Free energy of a lattice gas with plaquette interactions

Each site of the infinite square lattice is empty (0) or occupied (1). Every 2×2 block has Boltzmann weight 2 with no particle or just a diagonal pair; 1 with one particle, just an adjacent pair or three particles; and is otherwise forbidden. Bound κ = lim Z^(1/N), where Z sums these weights on a rectangle of N sites with free boundaries. The free energy per site is −kT ln κ.

Bounds are rounded outwards (lower ones down, upper ones up). Gaps and percentages come from the printed numbers.

Let λₙ and μₙ be the growth factors of Z per row on an open strip and on a cylinder, with rows of n sites. Building Z column by column instead uses a matrix S that is symmetric, because the weights are mirror symmetric. Rayleigh's principle for S, with half of a strip as trial vector, gives κ^(n−m) ≥ λₙ/λₘ for odd m < n, and tr Sⁿ gives κⁿ ≤ μₙ for even n (Calkin–Wilf).

Each growth factor is the top eigenvalue of a transfer matrix T. Rows equivalent under spatial symmetry form one class. Entry (i, j) sums the weights of all rows of class j that can follow one of class i. Rows that are forbidden, or that nothing can follow, are left out.

Strip of 1, on 0, 1: T = [1 1; 1 1], so λ₁ = 2.
Strip of 2, on 00, 01, 11: T = [2 2 1; 1 3 1; 1 2 0] has the characteristic factor x² − 4x − 3, so λ₂ = 2 + √7 ≈ 4.6458.
Cylinder of 2, joined both ways round, on 00, 01, 11: T = [4 2 1; 1 5 1; 1 2 0] has the characteristic factor x² − 6x − 3, so μ₂ = 3 + 2√3 ≈ 6.4641.
Strip of 3, on 000, 001, 010, 011, 101, 111: T = [4 4 1 2 1 1; 2 3 2 3 1 1; 1 4 1 2 4 1; 1 3 1 1 2 0; 1 2 4 4 1 1; 1 2 1 0 1 0] maps (28, 25, 28, 18, 27, 12) to (315, 280, 312, 203, 301, 133), so 133/12 ≤ λ₃ ≤ 203/18. Numerically, λ₃ ≈ 11.198.
Cylinder of 3, on 000, 001, 011, 111: T = [8 6 3 1; 2 6 6 1; 1 6 4 0; 1 3 0 0] maps (50, 34, 26, 11) to (693, 471, 358, 152), so 358/26 ≤ μ₃ ≤ 693/50. Numerically, μ₃ ≈ 13.834.
Strip of 4, on 0000, 0001, 0010, 0011, 0101, 0110, 0111, 1001, 1011, 1111: T = [8 8 4 4 2 1 2 2 2 1; 4 6 5 3 3 2 3 2 2 1; 2 5 4 4 5 1 2 2 5 1; 2 3 4 2 3 1 1 1 2 0; 1 3 5 3 9 2 3 2 5 1; 1 4 2 2 4 0 0 4 4 0; 1 3 2 1 3 0 0 2 1 0; 2 4 4 2 4 4 4 2 2 1; 1 2 5 2 5 2 1 1 2 0; 1 2 2 0 2 0 0 1 0 0] maps (57, 50, 49, 32, 54, 35, 23, 44, 35, 15) to (1542, 1343, 1317, 858, 1451, 951, 622, 1195, 943, 407), so 858/32 ≤ λ₄ ≤ 951/35. Numerically, λ₄ ≈ 26.936.
Cylinder of 4, on 0000, 0001, 0011, 0101, 0111, 1111: T = [16 16 8 2 4 1; 4 13 8 5 7 1; 2 8 6 4 4 0; 1 10 8 17 10 1; 1 7 4 5 1 0; 1 4 0 2 0 0] maps (24, 17, 11, 22, 9, 4) to (828, 582, 374, 750, 306, 136), so 374/11 ≤ μ₄ ≤ 828/24. Numerically, μ₄ ≈ 34.185.
Cylinder of 6, on 000000, 000001, 000011, 000101, 000111, 001001, 001011, 001111, 010101, 010111, 011011, 011111, 111111: T = [64 96 48 24 24 12 24 12 2 6 3 6 1; 16 60 36 33 21 12 36 12 5 12 6 9 1; 8 36 17 24 8 12 28 6 4 8 4 4 0; 4 33 24 42 18 12 48 12 17 27 9 12 1; 4 21 8 18 6 9 16 4 5 6 1 1 0; 4 24 24 24 18 12 48 12 8 18 18 12 1; 2 18 14 24 8 12 43 6 10 14 10 4 0; 2 12 6 12 4 6 12 1 4 4 0 0 0; 1 15 12 51 15 12 60 12 65 51 12 15 1; 1 12 8 27 6 9 28 4 17 6 4 1 0; 1 12 8 18 2 18 40 0 8 8 8 0 0; 1 9 4 12 1 6 8 0 5 1 0 0 0; 1 6 0 6 0 3 0 0 2 0 0 0 0] maps (292, 199, 125, 185, 79, 147, 118, 51, 243, 98, 92, 41, 18) to (56950, 38830, 24359, 36082, 15502, 28720, 23018, 9971, 47383, 19108, 17998, 8021, 3523), so 24359/125 ≤ μ₆ ≤ 15502/79. Numerically, μ₆ ≈ 195.12.

Each eigenvalue lies between a Rayleigh quotient and the largest ratio (Tv)ᵢ/vᵢ of a positive vector (Collatz–Wielandt), and what follows uses those enclosures unrounded, or the exact values. The table skips some odd n, takes the best m, and gives the least gap so far in ln κ over the estimated entropy, Δ ≈ 0.568 per site.
n | m | κ ≥ | κ ≤ | gap/Δ | time
2 | 1 | 2.3228 | 2.5425 | 16% | <0.01 s
3 | 1 | 2.3662 | – | 13% | <0.01 s
4 | 3 | 2.4053 | 2.4181 | 0.93% | <0.01 s
5 | 3 | 2.4060 | – | 0.88% | <0.01 s
6 | 5 | 2.4068 | 2.4084 | 0.12% | <0.01 s
8 | 7 | 2.40693 | 2.40717 | 0.018% | <0.01 s
10 | 9 | 2.406953 | 2.406993 | 0.0029% | 0.01 s
12 | 11 | 2.4069562 | 2.4069636 | 0.00054% | 0.04 s
14 | 13 | 2.4069567 | 2.4069582 | 0.00011% | 0.2 s
16 | 15 | 2.40695687 | 2.40695716 | 2.1×10⁻⁵% | 0.8 s

Parity matters here: λ₃/λ₂ = 2.4104 exceeds κ and μ₃^(1/3) = 2.4006 is below κ. In ln κ, the row n = 4 lies 0.12% of Δ below the best lower bound and 0.81% above the best upper one, whereas the naive λ₄^(1/4) = 2.278 lies 9.7% below the lower.

Altogether 0.87836324 ≤ ln κ ≤ 0.87836337. Averaging each interaction independently, like Pauling, gives κ ≈ 2 × 9/8 = 2.2500, whose logarithm lies 12% of Δ below the lower bound.